Local energies for the spin-1/2 XXZ model on a graph of five sites and eight bonds

The bonds ⟨ij⟩ are 1–2, 1–3, 2–3, 2–4, 2–5, 3–4, 3–5, 4–5. H = Σ J [Δ SᵢᶻSⱼᶻ − SᵢˣSⱼˣ − SᵢʸSⱼʸ], in the sector whose total Sᶻ is N below its maximum. Enclose the lowest eigenvalue E₀ for
  (a) N = 2; J = 4; Δ = −1/2
  (b) N = 2; J = 4; Δ = −2

Bounds are rounded outwards (lower ones down, upper ones up). Percentages come from the rounded numbers as printed.

(a) No off-diagonal element is positive, so by Perron–Frobenius some ground state is nonnegative and has every symmetry. Up to the site permutations (2 3) and (4 5), the amplitudes (with their weights) are ψ₁ on ↓↓↑↑↑ (2), ψ₂ on ↓↑↑↓↑ (2), ψ₃ on ↑↓↓↑↑ (1), ψ₄ on ↑↓↑↓↑ (4), ψ₅ on ↑↑↑↓↓ (1). The weight w counts the configurations that share an amplitude. H is symmetric for the squared norm Σ wψ², and ⟨H⟩ = Σ wψ(Hψ)/Σ wψ². On the amplitudes, H acts as
  (Hψ)₁ = −2ψ₁ − 4ψ₂ − 2ψ₃
  (Hψ)₂ = −4ψ₁ − ψ₂ − 4ψ₄
  (Hψ)₃ = −4ψ₁ + 2ψ₃ − 8ψ₄
  (Hψ)₄ = −2ψ₂ − 2ψ₃ − 3ψ₄ − 2ψ₅
  (Hψ)₅ = −8ψ₄
The row sums are −8, −9, −10, −9, −8, so E₀ ≥ −10 (Gershgorin).

For any positive ψ, the lowest level is a weighted average of the entry-by-entry ratios Hψ/ψ, as the overlap of ψ with that nonnegative ground state shows. So the least ratio is a lower bound (Barta), while ⟨H⟩ is an upper bound. ψ = (5, 6, 6, 6, 6) gives Hψ = (−46, −50, −56, −54, −48), with ratios of about −9.2, −8.33, −9.33, −9, −8. The least gives E₀ ≥ −28/3 ≥ −9.3334, and ⟨H⟩ = (−460 − 600 − 336 − 1296 − 288)/(50 + 72 + 36 + 144 + 36) = −1490/169 ≤ −8.8165.

ψ = (8, 9, 10, 9, 8) gives Hψ = (−72, −77, −84, −81, −72), with ratios of about −9, −8.56, −8.4, −9, −9. The least gives E₀ ≥ −9, and ⟨H⟩ = (−1152 − 1386 − 840 − 2916 − 576)/(128 + 162 + 100 + 324 + 64) = −3435/389 ≤ −8.8303.

ψ = (73, 80, 89, 84, 76) gives Hψ = (−644, −708, −786, −742, −672), with ratios of about −8.82, −8.85, −8.83, −8.83, −8.84. The least gives E₀ ≥ −8.85, and ⟨H⟩ = (−94024 − 113280 − 69954 − 249312 − 51072)/(10658 + 12800 + 7921 + 28224 + 5776) ≤ −8.8352.

Hence −8.85 ≤ E₀ ≤ −8.8352, a gap of 0.17% of the trial energy's depth below the best unsymmetrized configuration (at 0). Numerically (uncertified) E₀ ≈ −8.8353, so the lower bound has over 99% of the slack.

(b) Now
  (Hψ)₁ = −2ψ₁ − 4ψ₂ − 2ψ₃
  (Hψ)₂ = −4ψ₁ + 2ψ₂ − 4ψ₄
  (Hψ)₃ = −4ψ₁ + 8ψ₃ − 8ψ₄
  (Hψ)₄ = −2ψ₂ − 2ψ₃ − 2ψ₅
  (Hψ)₅ = −8ψ₄
The row sums are −8, −6, −4, −6, −8, so E₀ ≥ −8.

ψ = (5, 4, 4, 4, 5) gives Hψ = (−34, −28, −20, −26, −32), with ratios −6.8, −7, −5, −6.5, −6.4. The least gives E₀ ≥ −7, and ⟨H⟩ = (−340 − 224 − 80 − 416 − 160)/(50 + 32 + 16 + 64 + 25) = −1220/187 ≤ −6.5240.

ψ = (16, 13, 11, 12, 15) gives Hψ = (−106, −86, −72, −78, −96), with ratios of about −6.625, −6.62, −6.55, −6.5, −6.4. The least gives E₀ ≥ −53/8 = −6.625, and ⟨H⟩ = (−3392 − 2236 − 792 − 3744 − 1440)/(512 + 338 + 121 + 576 + 225) = −2901/443 ≤ −6.5485.

ψ = (82, 66, 55, 59, 72) gives Hψ = (−538, −432, −360, −386, −472), with ratios of about −6.56, −6.55, −6.55, −6.54, −6.56. The least gives E₀ ≥ −269/41 ≥ −6.5610, and ⟨H⟩ = (−88232 − 57024 − 19800 − 91096 − 33984)/(13448 + 8712 + 3025 + 13924 + 5184) ≤ −6.5503.

Hence −6.5610 ≤ E₀ ≤ −6.5503, a gap of 0.16% of the trial energy's depth below the best unsymmetrized configuration (at 0). Numerically E₀ ≈ −6.5504, so the lower bound has over 99% of the slack.